A local energy with a node for a cosh-type well in four-dimensional hyperbolic space

(a) A particle in four-dimensional hyperbolic space of curvature −1 has H = −∇² + V with V = cosh⁴r + 2 cosh²r (ħ²/2m = 1), where r is the distance from a fixed point. E₀ < E₁ < … are its levels among radial states. Bound the excited level E₁.
(b) As in (a), with V = cosh⁴r + 4 cosh²r.

Bounds are rounded outwards (lower ones down, upper ones up). Gaps and percentages come from the rounded numbers as printed.

(a) Here ∇²ψ = ψ″ + 3ψ′ coth r, with weight sinh³r. Put y = sech²r ∈ (0, 1], so that y′ = −2y tanh r, tanh²r = 1 − y and V = 1/y² + 2/y.

Let ξ = P exp(−∫W dr) have one node. States that vanish at ξ's node form a subspace of codimension one, on which Barta's argument works on each side, so E₁ ≥ inf U with U = Hξ/ξ = V + div W − W² + (2WP′ − ∇²P)/P and div W = W′ + 3W coth r. W is chosen to cancel the pole, and primes mean d/dr.

Take P = y − 2/3 and W = (9/2) tanh r. Then
  2WP′ − ∇²P = 24y² − 16y = 24y(y − 2/3)
  V + div W − W² = 1/y² + 2/y − 27/4 + 99y/4
  U = 1/y² + 2/y − 27/4 + 195y/4
  y²(U − 119/5) = 1 + 2y − 611y²/20 + 195y³/4 = (y − 2/5)²(5/4 + 195y/4) + (36/5)(y − 1/3)² ≥ 0
so E₁ ≥ 119/5 = 23.8.

Take P = y − 3/5 and W = (9/(10y) + 2) tanh r. Then
  2WP′ − ∇²P = −18/5 − 12y/5 + 14y² = (6 + 14y)(y − 3/5)
  V + div W − W² = 19/(100y²) + 371/(100y) + 47/10 + 6y
  U = 19/(100y²) + 371/(100y) + 107/10 + 20y
  y²(U − 57/2) = 19/100 + 371y/100 − 89y²/5 + 20y³ = 20y(y − 9/20)² + (1/5)(y − 17/20)² + 91/2000 ≥ 0
so E₁ ≥ 57/2 = 28.5.

Take P = y − 3/5 and W = (1/y + 17/6 − 5y/3) tanh r. Then
  2WP′ − ∇²P = −4 − 16y/3 + 24y² − 20y³/3 = (20/3 + 20y − 20y²/3)(y − 3/5)
  V + div W − W² = 7/(3y) + 305/36 + 551y/36 − 155y²/9 + 25y³/9
  U = 7/(3y) + 545/36 + 1271y/36 − 215y²/9 + 25y³/9
  y(U − 22529/720) = 7/3 − 11629y/720 + 1271y²/36 − 215y³/9 + 25y⁴/9 = (y − 1/3)²[(1 − y)(520/27 − 25y/9) + 59/108] + (1/2)(y − 1/2)² + 5/648 + 17y/19440 ≥ 0
so E₁ ≥ 22529/720 > 31.29.

Upper bound. The eigenvalues of H on any two-dimensional subspace, its Ritz values, lie above E₀ and E₁ in turn. Take φ = sech⁶r and the orthogonal χ = (y − 9/13)φ. Matrix elements are taken as (g, Hh) = ∫(g′h′ + Vgh). Averaging over the normalized φ², ⟨yⁿ⁺¹⟩/⟨yⁿ⟩ = (2n + 9)/(2n + 13), so ⟨1/y²⟩ = 99/35, ⟨1/y⟩ = 11/7, ⟨y⟩ = 9/13, ⟨y²⟩ = 33/65 and ⟨y³⟩ = 33/85. Then
  (φ, Hφ) = ⟨1/y² + 2/y + 36 − 36y⟩ = 99/35 + 22/7 + 36 − 324/13 = 7757/455
  (φ, Hχ) = ⟨−9/(13y²) − 5/(13y) − 298/13 + 948y/13 − 48y²⟩ = −891/455 − 55/91 − 298/13 + 8532/169 − 1584/65 = 3728/5915
  (χ, Hχ) = ⟨81/(169y²) − 72/(169y) + 2617/169 − 13810y/169 + 1696y²/13 − 64y³⟩ = 8019/5915 − 792/1183 + 2617/169 − 124290/2197 + 55968/845 − 2112/85 = 1289032/1307215
  ‖χ‖² = ⟨81/169 − 18y/13 + y²⟩ = 81/169 − 162/169 + 33/65 = 24/845
The Ritz values solve (E − 7757/455)(E − 161129/4641) = 1737248/124215, so E₀ ≤ 46202/1785 − √((205019/23205)² + 1737248/124215) < 16.29 and E₁ ≤ 46202/1785 + √((205019/23205)² + 1737248/124215) < 35.48.

So 31.29 ≤ E₁ ≤ 35.48, a gap of 26% of the spacing E₁ − E₀ (15.9). Numerically (uncertified) E₁ ≈ 31.956. On the same scale the lower bounds 23.80, 28.50 and 31.29 miss it by 51%, 22% and 4.2%, and the upper by 22%.

(b) Put y = sech²r ∈ (0, 1], so that y′ = −2y tanh r, tanh²r = 1 − y and V = 1/y² + 4/y.

Take P = y − 2/3 and W = (9/2) tanh r. Then
  2WP′ − ∇²P = 24y² − 16y = 24y(y − 2/3)
  V + div W − W² = 1/y² + 4/y − 27/4 + 99y/4
  U = 1/y² + 4/y − 27/4 + 195y/4
  y²(U − 57/2) = 1 + 4y − 141y²/4 + 195y³/4 = (y − 2/5)²(7/4 + 195y/4) + 2(y − 3/5)² ≥ 0
so E₁ ≥ 57/2 = 28.5.

Take P = y − 5/8 and W = (167/24 − 5y) tanh r. Then
  2WP′ − ∇²P = −155y/6 + 323y²/6 − 20y³ = (124y/3 − 20y²)(y − 5/8)
  V + div W − W² = 1/y² + 4/y − 15865/576 + 69097y/576 − 1315y²/12 + 25y³
  U = 1/y² + 4/y − 15865/576 + 92905y/576 − 1555y²/12 + 25y³
  y²(U − 269/8) = 1 + 4y − 35233y²/576 + 92905y³/576 − 1555y⁴/12 + 25y⁵ = (y − 7/20)²[(1 − y)[y(1045/12 − 25y) + 4211/576] + 3409/5760] + (1/2)(y − 1/4)² + 523/768000 + 2231y/230400 ≥ 0
so E₁ ≥ 269/8 > 33.6.

Upper bound. Take φ = sech⁶r and the orthogonal χ = (y − 9/13)φ. Averaging over the normalized φ², ⟨yⁿ⁺¹⟩/⟨yⁿ⟩ = (2n + 9)/(2n + 13), so ⟨1/y²⟩ = 99/35, ⟨1/y⟩ = 11/7, ⟨y⟩ = 9/13, ⟨y²⟩ = 33/65 and ⟨y³⟩ = 33/85. Then
  (φ, Hφ) = ⟨1/y² + 4/y + 36 − 36y⟩ = 99/35 + 44/7 + 36 − 324/13 = 9187/455
  (φ, Hχ) = ⟨−9/(13y²) − 23/(13y) − 272/13 + 948y/13 − 48y²⟩ = −891/455 − 253/91 − 272/13 + 8532/169 − 1584/65 = 384/845
  (χ, Hχ) = ⟨81/(169y²) + 90/(169y) + 2149/169 − 13472y/169 + 1696y²/13 − 64y³⟩ = 8019/5915 + 990/1183 + 2149/169 − 121248/2197 + 55968/845 − 2112/85 = 1448152/1307215
  ‖χ‖² = ⟨81/169 − 18y/13 + y²⟩ = 81/169 − 162/169 + 33/65 = 24/845
The Ritz values solve (E − 9187/455)(E − 181019/4641) = 6144/845, so E₀ ≤ 52832/1785 − √((218279/23205)² + 6144/845) < 19.9 and E₁ ≤ 52832/1785 + √((218279/23205)² + 6144/845) < 39.4.

So 33.6 ≤ E₁ ≤ 39.4, a gap of 34% of the spacing E₁ − E₀ (17.1). Numerically (uncertified) E₁ ≈ 36.59. On the same scale the lower bounds 28.5 and 33.6 miss it by 47% and 17%, and the upper by 16%.